# A lower bound for every wave function made of electron pairs in fixed orbitals: one Ge–C σ bond and three Ge–H σ bonds of methylgermane with its Ge–H8 bond stretched to 1.95 Å

Methylgermane (CH₆Ge, SMILES C[GeH3]), with its Ge–H8 bond stretched from 1.49 to 1.95 Å. Bond lengths in Å: C–Ge 1.96; Ge–H6, Ge–H7 1.49. We keep 8 electrons in 8 localized RHF/def2-SVP orbitals, and freeze the other 36. Filled in the mean field: 1 = σ(C–Ge), 2 = σ(Ge–H6), 3 = σ(Ge–H7), 4 = σ(Ge–H8). Empty: 5 = σ*(C–Ge), 6 = σ*(Ge–H6), 7 = σ*(Ge–H7), 8 = σ*(Ge–H8). Only h_pp and the Coulomb and exchange integrals are kept, as no others matter below.

H = Σ h_pq E_pq + ½ Σ (pq|rs) (E_pq E_rs − δ_qr E_ps), where E_pq = a†_p↑ a_q↑ + a†_p↓ a_q↓. It is defined by these rounded integrals, in units of 10 millihartree, with h_pq = h_qp and (pq|rs) = (qp|rs) = (rs|pq). Any others are zero.
h11 = −267, h22 = −267, h33 = −267, h44 = −235, h55 = −205, h66 = −207, h77 = −207, h88 = −211
(11|11) = 57, (11|22) = 26, (11|33) = 26, (11|44) = 24, (11|55) = 46, (11|66) = 29, (11|77) = 29, (11|88) = 27, (22|22) = 58, (22|33) = 27, (22|44) = 24, (22|55) = 28, (22|66) = 48, (22|77) = 29, (22|88) = 27, (33|33) = 58, (33|44) = 24, (33|55) = 28, (33|66) = 29, (33|77) = 48, (33|88) = 27, (44|44) = 49, (44|55) = 25, (44|66) = 26, (44|77) = 26, (44|88) = 43, (55|55) = 42, (55|66) = 29, (55|77) = 29, (55|88) = 28, (66|66) = 45, (66|77) = 30, (66|88) = 29, (77|77) = 45, (77|88) = 29, (88|88) = 42
(12|12) = 1, (13|13) = 1, (14|14) = 1, (15|15) = 10, (16|16) = 1, (17|17) = 1, (18|18) = 1, (23|23) = 1, (24|24) = 1, (25|25) = 2, (26|26) = 11, (27|27) = 2, (28|28) = 2, (34|34) = 1, (35|35) = 2, (36|36) = 2, (37|37) = 11, (38|38) = 2, (45|45) = 1, (46|46) = 1, (47|47) = 1, (48|48) = 12, (56|56) = 2, (57|57) = 2, (58|58) = 2, (67|67) = 2, (68|68) = 2, (78|78) = 2

Proved bounds are rounded outwards, the gaps between them come from the printed numbers, and a number after “at most” is rounded up. Means, estimates and other approximate numbers below are rounded one at a time, so a list of them can miss its exact total in the last digit, and one that shows as zero may just be small.

Let E be the lowest energy of 8 electrons among states in which each of these orbitals is either empty or doubly occupied (seniority zero). They include perfect pairing, the antisymmetrized geminal power and pair coupled cluster in these orbitals, so a lower bound on E limits the expectation value of H in any of those wave functions.

## Pairs as hard-core bosons

Let b_p = a_p↓ a_p↑ and N_p = b_p†b_p, which is 0 or 1. The b of different orbitals commute, and b_p b_p† = 1 − N_p. On these states
H = Σ_p (2 h_pp + (pp|pp)) N_p + Σ_{p<q} (4 (pp|qq) − 2 K_pq) N_p N_q + Σ_{p<q} K_pq (b_p†b_q + b_q†b_p),
with K_pq = (pq|pq). Count departures from the mean-field state Φ by x_i = 1 − N_i for its filled orbitals and x_a = N_a for its empty ones. Then the first two sums are
D = −1258 + 179 x1 + 174 x2 + 174 x3 + 139 x4 + 110 x5 + 129 x6 + 129 x7 + 82 x8 + 102 x1x2 + 102 x1x3 + 94 x1x4 − 164 x1x5 − 114 x1x6 − 114 x1x7 − 106 x1x8 + 106 x2x3 + 94 x2x4 − 108 x2x5 − 170 x2x6 − 112 x2x7 − 104 x2x8 + 94 x3x4 − 108 x3x5 − 112 x3x6 − 170 x3x7 − 104 x3x8 − 98 x4x5 − 102 x4x6 − 102 x4x7 − 148 x4x8 + 112 x5x6 + 112 x5x7 + 108 x5x8 + 116 x6x7 + 112 x6x8 + 112 x7x8

## A trial state

Moving a pair from i to a raises D by some Δ. If that were the only excitation, it would have the amplitude −t, with t = K/(Δ/2 + √(Δ²/4 + K²)), and would lower the energy by K t. These are the main ones. Of the 16 excitations with a nonzero K, we keep only the ten with the largest t.

| i → a | K | Δ | t | K t |
| --- | --- | --- | --- | --- |
| 1 → 5 | 10 | 125 | 0.079 | 0.79 |
| 2 → 5 | 2 | 176 | 0.011 | 0.02 |
| 2 → 6 | 11 | 133 | 0.082 | 0.90 |
| 2 → 7 | 2 | 191 | 0.010 | 0.02 |
| 2 → 8 | 2 | 152 | 0.013 | 0.03 |
| 3 → 5 | 2 | 176 | 0.011 | 0.02 |
| 3 → 6 | 2 | 191 | 0.010 | 0.02 |
| 3 → 7 | 11 | 133 | 0.082 | 0.90 |
| 3 → 8 | 2 | 152 | 0.013 | 0.03 |
| 4 → 8 | 12 | 73 | 0.160 | 1.92 |

Tuning the amplitudes numerically for the lowest energy gives
ψ = exp(−0.08 b5†b1 − 0.01 b5†b2 − 0.08 b6†b2 − 0.01 b7†b2 − 0.01 b8†b2 − 0.01 b5†b3 − 0.01 b6†b3 − 0.08 b7†b3 − 0.01 b8†b3 − 0.16 b8†b4) Φ.
Summing exactly over its 41 configurations gives ⟨x⟩ ≈ (0.006, 0.007, 0.007, 0.025, 0.007, 0.006, 0.006, 0.025). D has the mean −1253.59 and the hops −9.03, both rounded up, so E ≤ −1262.62.

## A nearly linear bound on D

The squares will need a positive multiple of each x, so first get rid of most of D's products. They are large, but they are nearly those of the square of the total charge. With y_i = −x_i and y_a = x_a, the sum Σ y is zero, so we may subtract (Σ λ_p y_p)(Σ y). That takes λ_p + λ_q from the coefficient of each y_p y_q, and λ_p from that of x_p, as x² = x. If every y_p y_q had the same coefficient, taking each λ to be half of it would remove them all. In general we tune the λ numerically for the best final bound, together with the bounds on the products that remain. That tuning allows the square of any combination of the b, or of the b†, and not only the simpler squares in the next section. Tuning the λ, with general squares and nothing rounded, reaches a lower bound of about −1262.84 (computed, not proved). With
λ = (54, 52, 52, 42, 56, 60, 60, 52),
D = −1258 + 125 x1 + 122 x2 + 122 x3 + 97 x4 + 54 x5 + 69 x6 + 69 x7 + 30 x8 − 4 x1x2 − 4 x1x3 − 2 x1x4 − 54 x1x5 + 2 x2x3 − 58 x2x6 − 58 x3x7 − 54 x4x8 − 4 x5x6 − 4 x5x7 − 4 x6x7
Drop the positive products. Bound each negative one by its own x, using x_p (1 − x_q) ≥ 0:
−4 x1x2 ≥ −4 x1, −4 x1x3 ≥ −4 x1, −2 x1x4 ≥ −2 x1, −54 x1x5 ≥ −54 x1, −58 x2x6 ≥ −58 x6, −58 x3x7 ≥ −58 x7, −54 x4x8 ≥ −35 x4 − 19 x8, −4 x5x6 ≥ −4 x6, −4 x5x7 ≥ −4 x7, −4 x6x7 ≥ −4 x7
That leaves
D ≥ −1258 + 61 x1 + 122 x2 + 122 x3 + 62 x4 + 54 x5 + 7 x6 + 3 x7 + 11 x8

## Squares that vanish to first order

To first order in its amplitudes, a state like ψ is annihilated by B_i = b_i† + Σ_a t_ia b_a† and by B_a = b_a + Σ_i t_ia b_i. Subtract Σ z_p B_p†B_p from H. That removes the hop between i and a exactly if t_ia = K_ia/(z_i + z_a). The squares of the B also contain z_p x_p + r_p (1 − x_p), where r_p = Σ_q z_q t_pq², which we round up, and the r are what lowers the bound. A hop c between two filled or two empty orbitals becomes a square when |c| (x_p + x_q) is added, so that is taken from the x too. The z should be as large as all this allows. Subtracting μ Σ y trades the filled orbitals' coefficients against the empty ones'. The numerically tuned value μ = −30 leaves room for
z = (29.1, 89.6, 89.6, 30.6, 78.6, 32.4, 28.4, 36.6)
B1 = b1† + (10/107.7) b5† + (1/61.5) b6† + (1/57.5) b7† + (1/65.7) b8†
B2 = b2† + (2/168.2) b5† + (11/122) b6† + (2/118) b7† + (2/126.2) b8†
B3 = b3† + (2/168.2) b5† + (2/122) b6† + (11/118) b7† + (2/126.2) b8†
B4 = b4† + (1/109.2) b5† + (1/63) b6† + (1/59) b7† + (12/67.2) b8†
B5 = b5 + (10/107.7) b1 + (2/168.2) b2 + (2/168.2) b3 + (1/109.2) b4
B6 = b6 + (1/61.5) b1 + (11/122) b2 + (2/122) b3 + (1/63) b4
B7 = b7 + (1/57.5) b1 + (2/118) b2 + (11/118) b3 + (1/59) b4
B8 = b8 + (1/65.7) b1 + (2/126.2) b2 + (2/126.2) b3 + (12/67.2) b4

The squares' cross terms also change the hops between two filled or two empty orbitals, to c = K_pq − Σ_s z_s t_ps t_qs. The table below adds up their unrounded sizes for each orbital, and rounds up. The c are about
0.85 for 1–2, 0.85 for 1–3, 0.82 for 1–4, 0.89 for 2–3, 0.83 for 2–4, 0.83 for 3–4, 1.84 for 5–6, 1.83 for 5–7, 1.88 for 5–8, 1.71 for 6–7, 1.75 for 6–8, 1.74 for 7–8

| orbital | coefficient of x, with μ | z | r | sizes of its leftover hops | what is left |
| --- | --- | --- | --- | --- | --- |
| 1 | 31 | 29.1 | 0.704 | 2.52 | 0.084 |
| 2 | 92 | 89.6 | 0.292 | 2.57 | 0.122 |
| 3 | 92 | 89.6 | 0.276 | 2.58 | 0.096 |
| 4 | 32 | 30.6 | 1.191 | 2.49 | 0.101 |
| 5 | 84 | 78.6 | 0.279 | 5.55 | 0.129 |
| 6 | 37 | 32.4 | 0.768 | 5.31 | 0.058 |
| 7 | 33 | 28.4 | 0.822 | 5.29 | 0.132 |
| 8 | 41 | 36.6 | 1.028 | 5.38 | 0.048 |

No leftover is negative. Hence E ≥ −1258 − 0.704 − 0.292 − 0.276 − 1.191 − 0.279 − 0.768 − 0.822 − 1.028 = −1263.36.

The lower bound is at most 0.74 below the upper bound. Evaluating each nonnegative part in ψ shows where that slack lies.

| part | slack |
| --- | --- |
| the squares for the filled orbitals | 0.10 |
| the squares for the empty orbitals | 0.09 |
| the squares for the leftover hops | 0.38 |
| the products that were dropped or bounded | 0.16 |
| the leftover terms in x, and rounding | 0.01 |

## Putting the other hops to work

A hop K between two filled or two empty orbitals was paid for by the plain square of b_p + b_q or its adjoint, which doesn't vanish on ψ. Use the square of B_p + B_q instead. It pays for part of the main hops as well, and should win back up to about K Σ_s (t_ps + t_qs)².

| hop | K | estimated gain |
| --- | --- | --- |
| 1–2 | 1 | 0.02 |
| 1–3 | 1 | 0.03 |
| 1–4 | 1 | 0.05 |
| 2–3 | 1 | 0.03 |
| 2–4 | 1 | 0.05 |
| 3–4 | 1 | 0.05 |
| 5–6 | 2 | 0.05 |
| 5–7 | 2 | 0.05 |
| 5–8 | 2 | 0.10 |
| 6–7 | 2 | 0.05 |
| 6–8 | 2 | 0.10 |
| 7–8 | 2 | 0.10 |

Do this for 1–2, 1–3, 1–4, 2–3, 2–4, 3–4, 5–6, 5–7, 5–8, 6–7, 6–8 and 7–8. So subtract Σ Z_pq B_p†B_q, where the matrix Z has z on its diagonal and these K off it, and is positive definite. The amplitudes must now solve Σ_j Z_ij t_ja + Σ_b t_ib Z_ba = K_ia, and r_p = Σ t_pq Z_qs t_sp. With μ = −29, take
z = (32.2, 92.8, 92.8, 33.6, 82.8, 36.1, 32.1, 40.4)
B1 = b1† + 0.0862 b5† + 0.01 b6† + 0.0106 b7† + 0.0083 b8†
B2 = b2† + 0.0096 b5† + 0.0846 b6† + 0.0135 b7† + 0.012 b8†
B3 = b3† + 0.0095 b5† + 0.013 b6† + 0.0873 b7† + 0.012 b8†
B4 = b4† + 0.0046 b5† + 0.0078 b6† + 0.0082 b7† + 0.1612 b8†
B5 = b5 + 0.0862 b1 + 0.0096 b2 + 0.0095 b3 + 0.0046 b4
B6 = b6 + 0.01 b1 + 0.0846 b2 + 0.013 b3 + 0.0078 b4
B7 = b7 + 0.0106 b1 + 0.0135 b2 + 0.0873 b3 + 0.0082 b4
B8 = b8 + 0.0083 b1 + 0.012 b2 + 0.012 b3 + 0.1612 b4

The squares' cross terms also change the hops between two filled or two empty orbitals, to c = K_pq − Z_pq − Σ t_ps Z_su t_uq. The table below adds up their unrounded sizes for each orbital, and rounds up. The c are about
−0.13 for 1–2, −0.13 for 1–3, −0.13 for 1–4, −0.12 for 2–3, −0.15 for 2–4, −0.15 for 3–4, −0.13 for 5–6, −0.13 for 5–7, −0.09 for 5–8, −0.23 for 6–7, −0.17 for 6–8, −0.18 for 7–8

| orbital | coefficient of x, with μ | z | r | sizes of its leftover hops | what is left |
| --- | --- | --- | --- | --- | --- |
| 1 | 32 | 32.2 | 0.637 | 0.4 | 0.037 |
| 2 | 93 | 92.8 | 0.292 | 0.4 | 0.092 |
| 3 | 93 | 92.8 | 0.278 | 0.4 | 0.078 |
| 4 | 33 | 33.6 | 1.07 | 0.43 | 0.04 |
| 5 | 83 | 82.8 | 0.262 | 0.35 | 0.112 |
| 6 | 36 | 36.1 | 0.691 | 0.53 | 0.061 |
| 7 | 32 | 32.1 | 0.737 | 0.54 | 0.097 |
| 8 | 40 | 40.4 | 0.914 | 0.45 | 0.064 |

No leftover is negative. Rounding the amplitudes leaves hops between filled and empty orbitals whose sizes add up to at most 0.058. Hence E ≥ −1258 − 0.637 − 0.292 − 0.278 − 1.07 − 0.262 − 0.691 − 0.737 − 0.914 − 0.058 = −1262.939.

The lower bound is at most 0.32 below the upper bound. Evaluating each nonnegative part in ψ shows where that slack lies.

| part | slack |
| --- | --- |
| the squares for the filled orbitals | 0.03 |
| the squares for the empty orbitals | 0.03 |
| the squares for the leftover hops | 0.04 |
| the products that were dropped or bounded | 0.16 |
| the leftover terms in x, and rounding | 0.07 |
| rounding of the total and of the rows above | −0.01 |

## Testing a natural-orbital functional

Piris's functional PNOF7 prescribes the means of x_p x_q and b_p†b_q directly, without a wave function. Pair the orbitals as 1–5, 2–6, 3–7 and 4–8, and let φ_p = √(⟨x_p⟩(1 − ⟨x_p⟩)). The two orbitals of a pair are excited together, with ⟨b_i†b_a⟩ = −φ_i. Orbitals of different pairs are excited independently, and yet have ⟨b_p†b_q⟩ = −φ_p φ_q. With ⟨x⟩ = 0.009, 0.01, 0.01 and 0.032 for the pairs, which is near its minimum, and 0 for any other orbital, its energy is about −1263.32. That is below the bound, so no paired state has these means, and some part of the proof must be negative for them.

| part | value for PNOF7 |
| --- | --- |
| the squares for the filled orbitals | −0.29 |
| the squares for the empty orbitals | −0.47 |
| the squares for the leftover hops | 0.10 |
| the products that were dropped or bounded | 0.21 |
| the leftover terms in x, and rounding | 0.07 |

## Result

So, rounding outwards, −1262.94 ≤ E ≤ −1262.62 is proved for this Hamiltonian. The window is 0.32 wide (about 3.2 millihartree), against the 4.62 by which the upper bound lies below the mean-field determinant. Diagonalizing in floating point gives E ≈ −1262.64, which isn't part of the proof.

# The same method for one Ge–C σ bond and three Ge–H σ bonds of methylgermane with its Ge–H8 bond stretched to 2.65 Å

Methylgermane (CH₆Ge, SMILES C[GeH3]), with its Ge–H8 bond stretched from 1.49 to 2.65 Å. Bond lengths in Å: C–Ge 1.96; Ge–H6, Ge–H7 1.49. We keep 8 electrons in 8 localized RHF/def2-SVP orbitals, and freeze the other 36. Filled in the mean field: 1 = σ(C–Ge), 2 = σ(Ge–H6), 3 = σ(Ge–H7), 4 = σ(Ge–H8). Empty: 5 = σ*(C–Ge), 6 = σ*(Ge–H6), 7 = σ*(Ge–H7), 8 = σ*(Ge–H8). Only h_pp and the Coulomb and exchange integrals are kept, as no others matter below.

H = Σ h_pq E_pq + ½ Σ (pq|rs) (E_pq E_rs − δ_qr E_ps), where E_pq = a†_p↑ a_q↑ + a†_p↓ a_q↓. It is defined by these rounded integrals, in units of 10 millihartree, with h_pq = h_qp and (pq|rs) = (qp|rs) = (rs|pq). Any others are zero.
h11 = −263, h22 = −264, h33 = −264, h44 = −199, h55 = −200, h66 = −202, h77 = −202, h88 = −204
(11|11) = 57, (11|22) = 26, (11|33) = 26, (11|44) = 21, (11|55) = 46, (11|66) = 29, (11|77) = 29, (11|88) = 26, (22|22) = 58, (22|33) = 27, (22|44) = 21, (22|55) = 28, (22|66) = 49, (22|77) = 29, (22|88) = 26, (33|33) = 58, (33|44) = 21, (33|55) = 28, (33|66) = 29, (33|77) = 49, (33|88) = 26, (44|44) = 41, (44|55) = 22, (44|66) = 22, (44|77) = 22, (44|88) = 36, (55|55) = 42, (55|66) = 29, (55|77) = 29, (55|88) = 26, (66|66) = 46, (66|77) = 30, (66|88) = 27, (77|77) = 46, (77|88) = 27, (88|88) = 36
(12|12) = 1, (13|13) = 1, (14|14) = 1, (15|15) = 11, (16|16) = 1, (17|17) = 1, (18|18) = 1, (23|23) = 1, (24|24) = 1, (25|25) = 2, (26|26) = 11, (27|27) = 2, (28|28) = 2, (34|34) = 1, (35|35) = 2, (36|36) = 2, (37|37) = 11, (38|38) = 2, (45|45) = 1, (46|46) = 1, (47|47) = 1, (48|48) = 12, (56|56) = 2, (57|57) = 2, (58|58) = 2, (67|67) = 2, (68|68) = 2, (78|78) = 2

Let E be the lowest energy of 8 electrons among states in which each of these orbitals is either empty or doubly occupied (seniority zero).

## Pairs as hard-core bosons

On these states
H = Σ_p (2 h_pp + (pp|pp)) N_p + Σ_{p<q} (4 (pp|qq) − 2 K_pq) N_p N_q + Σ_{p<q} K_pq (b_p†b_q + b_q†b_p),
with K_pq = (pq|pq). Count departures from the mean-field state Φ by x_i = 1 − N_i for its filled orbitals and x_a = N_a for its empty ones. Then the first two sums are
D = −1210 + 183 x1 + 180 x2 + 180 x3 + 111 x4 + 106 x5 + 128 x6 + 128 x7 + 50 x8 + 102 x1x2 + 102 x1x3 + 82 x1x4 − 162 x1x5 − 114 x1x6 − 114 x1x7 − 102 x1x8 + 106 x2x3 + 82 x2x4 − 108 x2x5 − 174 x2x6 − 112 x2x7 − 100 x2x8 + 82 x3x4 − 108 x3x5 − 112 x3x6 − 174 x3x7 − 100 x3x8 − 86 x4x5 − 86 x4x6 − 86 x4x7 − 120 x4x8 + 112 x5x6 + 112 x5x7 + 100 x5x8 + 116 x6x7 + 104 x6x8 + 104 x7x8

## A trial state

Of the 16 excitations with a nonzero K, we keep only the ten with the largest t.

| i → a | K | Δ | t | K t |
| --- | --- | --- | --- | --- |
| 1 → 5 | 11 | 127 | 0.086 | 0.95 |
| 2 → 5 | 2 | 178 | 0.011 | 0.02 |
| 2 → 6 | 11 | 134 | 0.082 | 0.90 |
| 2 → 7 | 2 | 196 | 0.010 | 0.02 |
| 2 → 8 | 2 | 130 | 0.015 | 0.03 |
| 3 → 5 | 2 | 178 | 0.011 | 0.02 |
| 3 → 6 | 2 | 196 | 0.010 | 0.02 |
| 3 → 7 | 11 | 134 | 0.082 | 0.90 |
| 3 → 8 | 2 | 130 | 0.015 | 0.03 |
| 4 → 8 | 12 | 41 | 0.271 | 3.25 |

Tuning the amplitudes numerically for the lowest energy gives
ψ = exp(−0.09 b5†b1 − 0.01 b5†b2 − 0.08 b6†b2 − 0.01 b7†b2 − 0.01 b8†b2 − 0.01 b5†b3 − 0.01 b6†b3 − 0.08 b7†b3 − 0.01 b8†b3 − 0.27 b8†b4) Φ.
Summing exactly over its 41 configurations gives ⟨x⟩ ≈ (0.008, 0.007, 0.007, 0.068, 0.008, 0.006, 0.006, 0.068). D has the mean −1204.396 and the hops −11.695, both rounded up, so E ≤ −1216.09.

## A nearly linear bound on D

With y_i = −x_i and y_a = x_a, the sum Σ y is zero, so we may subtract (Σ λ_p y_p)(Σ y). Tuning the λ, with general squares and nothing rounded, reaches a lower bound of about −1216.31 (computed, not proved). With
λ = (54, 54, 54, 28, 54, 58, 58, 46),
D = −1210 + 129 x1 + 126 x2 + 126 x3 + 83 x4 + 52 x5 + 70 x6 + 70 x7 + 4 x8 − 6 x1x2 − 6 x1x3 − 54 x1x5 − 2 x1x6 − 2 x1x7 − 2 x1x8 − 2 x2x3 − 62 x2x6 − 62 x3x7 − 4 x4x5 − 46 x4x8
Drop the positive products. Bound each negative one by its own x, using x_p (1 − x_q) ≥ 0:
−6 x1x2 ≥ −6 x2, −6 x1x3 ≥ −6 x3, −54 x1x5 ≥ −54 x1, −2 x1x6 ≥ −2 x6, −2 x1x7 ≥ −2 x7, −2 x1x8 ≥ −2 x1, −2 x2x3 ≥ −2 x2, −62 x2x6 ≥ −62 x6, −62 x3x7 ≥ −62 x7, −4 x4x5 ≥ −4 x5, −46 x4x8 ≥ −46 x4
That leaves
D ≥ −1210 + 73 x1 + 118 x2 + 120 x3 + 37 x4 + 48 x5 + 6 x6 + 6 x7 + 4 x8

## Squares that vanish to first order

Subtract Σ z_p B_p†B_p from H. That removes the hop between i and a exactly if t_ia = K_ia/(z_i + z_a). The numerically tuned value μ = −18 leaves room for
z = (52.9, 97.5, 99.5, 18.4, 61, 19.7, 19.7, 18.8)
B1 = b1† + (11/113.9) b5† + (1/72.6) b6† + (1/72.6) b7† + (1/71.7) b8†
B2 = b2† + (2/158.5) b5† + (11/117.2) b6† + (2/117.2) b7† + (2/116.3) b8†
B3 = b3† + (2/160.5) b5† + (2/119.2) b6† + (11/119.2) b7† + (2/118.3) b8†
B4 = b4† + (1/79.4) b5† + (1/38.1) b6† + (1/38.1) b7† + (12/37.2) b8†
B5 = b5 + (11/113.9) b1 + (2/158.5) b2 + (2/160.5) b3 + (1/79.4) b4
B6 = b6 + (1/72.6) b1 + (11/117.2) b2 + (2/119.2) b3 + (1/38.1) b4
B7 = b7 + (1/72.6) b1 + (2/117.2) b2 + (11/119.2) b3 + (1/38.1) b4
B8 = b8 + (1/71.7) b1 + (2/116.3) b2 + (2/118.3) b3 + (12/37.2) b4

The squares' cross terms also change the hops between two filled or two empty orbitals, to c = K_pq − Σ_s z_s t_ps t_qs. The table below adds up their unrounded sizes for each orbital, and rounds up. The c are about
0.89 for 1–2, 0.89 for 1–3, 0.83 for 1–4, 0.92 for 2–3, 0.83 for 2–4, 0.83 for 3–4, 1.79 for 5–6, 1.79 for 5–7, 1.81 for 5–8, 1.67 for 6–7, 1.65 for 6–8, 1.65 for 7–8

| orbital | coefficient of x, with μ | z | r | sizes of its leftover hops | what is left |
| --- | --- | --- | --- | --- | --- |
| 1 | 55 | 52.9 | 0.581 | 2.62 | 0.061 |
| 2 | 100 | 97.5 | 0.195 | 2.65 | 0.045 |
| 3 | 102 | 99.5 | 0.189 | 2.65 | 0.039 |
| 4 | 19 | 18.4 | 1.994 | 2.49 | 0.104 |
| 5 | 66 | 61 | 0.528 | 5.39 | 0.138 |
| 6 | 24 | 19.7 | 0.91 | 5.11 | 0.1 |
| 7 | 24 | 19.7 | 0.899 | 5.11 | 0.089 |
| 8 | 22 | 18.8 | 1.983 | 5.12 | 0.063 |

No leftover is negative. Hence E ≥ −1210 − 0.581 − 0.195 − 0.189 − 1.994 − 0.528 − 0.91 − 0.899 − 1.983 = −1217.279.

The lower bound is at most 1.19 below the upper bound.

| part | slack |
| --- | --- |
| the squares for the filled orbitals | 0.16 |
| the squares for the empty orbitals | 0.11 |
| the squares for the leftover hops | 0.72 |
| the products that were dropped or bounded | 0.18 |
| the leftover terms in x, and rounding | 0.02 |

## Putting the other hops to work

A hop K between two filled or two empty orbitals was paid for by the plain square of b_p + b_q or its adjoint, which doesn't vanish on ψ. Use the square of B_p + B_q instead.

| hop | K | estimated gain |
| --- | --- | --- |
| 1–2 | 1 | 0.03 |
| 1–3 | 1 | 0.03 |
| 1–4 | 1 | 0.13 |
| 2–3 | 1 | 0.03 |
| 2–4 | 1 | 0.13 |
| 3–4 | 1 | 0.13 |
| 5–6 | 2 | 0.05 |
| 5–7 | 2 | 0.05 |
| 5–8 | 2 | 0.25 |
| 6–7 | 2 | 0.06 |
| 6–8 | 2 | 0.27 |
| 7–8 | 2 | 0.27 |

Do this for 1–2, 1–3, 1–4, 2–3, 2–4, 3–4, 5–6, 5–7, 5–8, 6–7, 6–8 and 7–8. So subtract Σ Z_pq B_p†B_q, where the matrix Z has z on its diagonal and these K off it, and is positive definite. The amplitudes must now solve Σ_j Z_ij t_ja + Σ_b t_ib Z_ba = K_ia, and r_p = Σ t_pq Z_qs t_sp. With μ = −16, take
z = (57.1, 101.8, 103.8, 22.1, 64, 22.1, 22.1, 21.1)
B1 = b1† + 0.0903 b5† + 0.0086 b6† + 0.0086 b7† + 0.0062 b8†
B2 = b2† + 0.0101 b5† + 0.088 b6† + 0.0135 b7† + 0.0121 b8†
B3 = b3† + 0.01 b5† + 0.0133 b6† + 0.0866 b7† + 0.0119 b8†
B4 = b4† + 0.0036 b5† + 0.0072 b6† + 0.0072 b7† + 0.2763 b8†
B5 = b5 + 0.0903 b1 + 0.0101 b2 + 0.01 b3 + 0.0036 b4
B6 = b6 + 0.0086 b1 + 0.088 b2 + 0.0133 b3 + 0.0072 b4
B7 = b7 + 0.0086 b1 + 0.0135 b2 + 0.0866 b3 + 0.0072 b4
B8 = b8 + 0.0062 b1 + 0.0121 b2 + 0.0119 b3 + 0.2763 b4

The squares' cross terms also change the hops between two filled or two empty orbitals, to c = K_pq − Z_pq − Σ t_ps Z_su t_uq. The table below adds up their unrounded sizes for each orbital, and rounds up. The c are about
−0.10 for 1–2, −0.10 for 1–3, −0.12 for 1–4, −0.09 for 2–3, −0.15 for 2–4, −0.15 for 3–4, −0.16 for 5–6, −0.16 for 5–7, −0.11 for 5–8, −0.26 for 6–7, −0.20 for 6–8, −0.20 for 7–8

| orbital | coefficient of x, with μ | z | r | sizes of its leftover hops | what is left |
| --- | --- | --- | --- | --- | --- |
| 1 | 57 | 57.1 | 0.536 | 0.33 | 0.106 |
| 2 | 102 | 101.8 | 0.2 | 0.35 | 0.05 |
| 3 | 104 | 103.8 | 0.193 | 0.34 | 0.053 |
| 4 | 21 | 22.1 | 1.635 | 0.43 | 0.105 |
| 5 | 64 | 64 | 0.492 | 0.44 | 0.052 |
| 6 | 22 | 22.1 | 0.818 | 0.63 | 0.088 |
| 7 | 22 | 22.1 | 0.809 | 0.62 | 0.089 |
| 8 | 20 | 21.1 | 1.737 | 0.52 | 0.117 |

No leftover is negative. Rounding the amplitudes leaves hops between filled and empty orbitals whose sizes add up to at most 0.048. Hence E ≥ −1210 − 0.536 − 0.2 − 0.193 − 1.635 − 0.492 − 0.818 − 0.809 − 1.737 − 0.048 = −1216.468.

The lower bound is at most 0.38 below the upper bound.

| part | slack |
| --- | --- |
| the squares for the filled orbitals | 0.03 |
| the squares for the empty orbitals | 0.01 |
| the squares for the leftover hops | 0.08 |
| the products that were dropped or bounded | 0.18 |
| the leftover terms in x, and rounding | 0.08 |

## Testing a natural-orbital functional

Piris's functional PNOF7 prescribes the means of x_p x_q and b_p†b_q directly, without a wave function. Pair the orbitals as 1–5, 2–6, 3–7 and 4–8, and let φ_p = √(⟨x_p⟩(1 − ⟨x_p⟩)). With ⟨x⟩ = 0.011, 0.011, 0.011 and 0.085 for the pairs, which is near its minimum, and 0 for any other orbital, its energy is about −1217.16. That is below the bound, so no paired state has these means, and some part of the proof must be negative for them.

| part | value for PNOF7 |
| --- | --- |
| the squares for the filled orbitals | −0.49 |
| the squares for the empty orbitals | −0.72 |
| the squares for the leftover hops | 0.18 |
| the products that were dropped or bounded | 0.26 |
| the leftover terms in x, and rounding | 0.08 |

## Result

So, rounding outwards, −1216.47 ≤ E ≤ −1216.09 is proved for this Hamiltonian. The window is 0.38 wide (about 3.8 millihartree), against the 6.09 by which the upper bound lies below the mean-field determinant. Diagonalizing in floating point gives E ≈ −1216.11, which isn't part of the proof.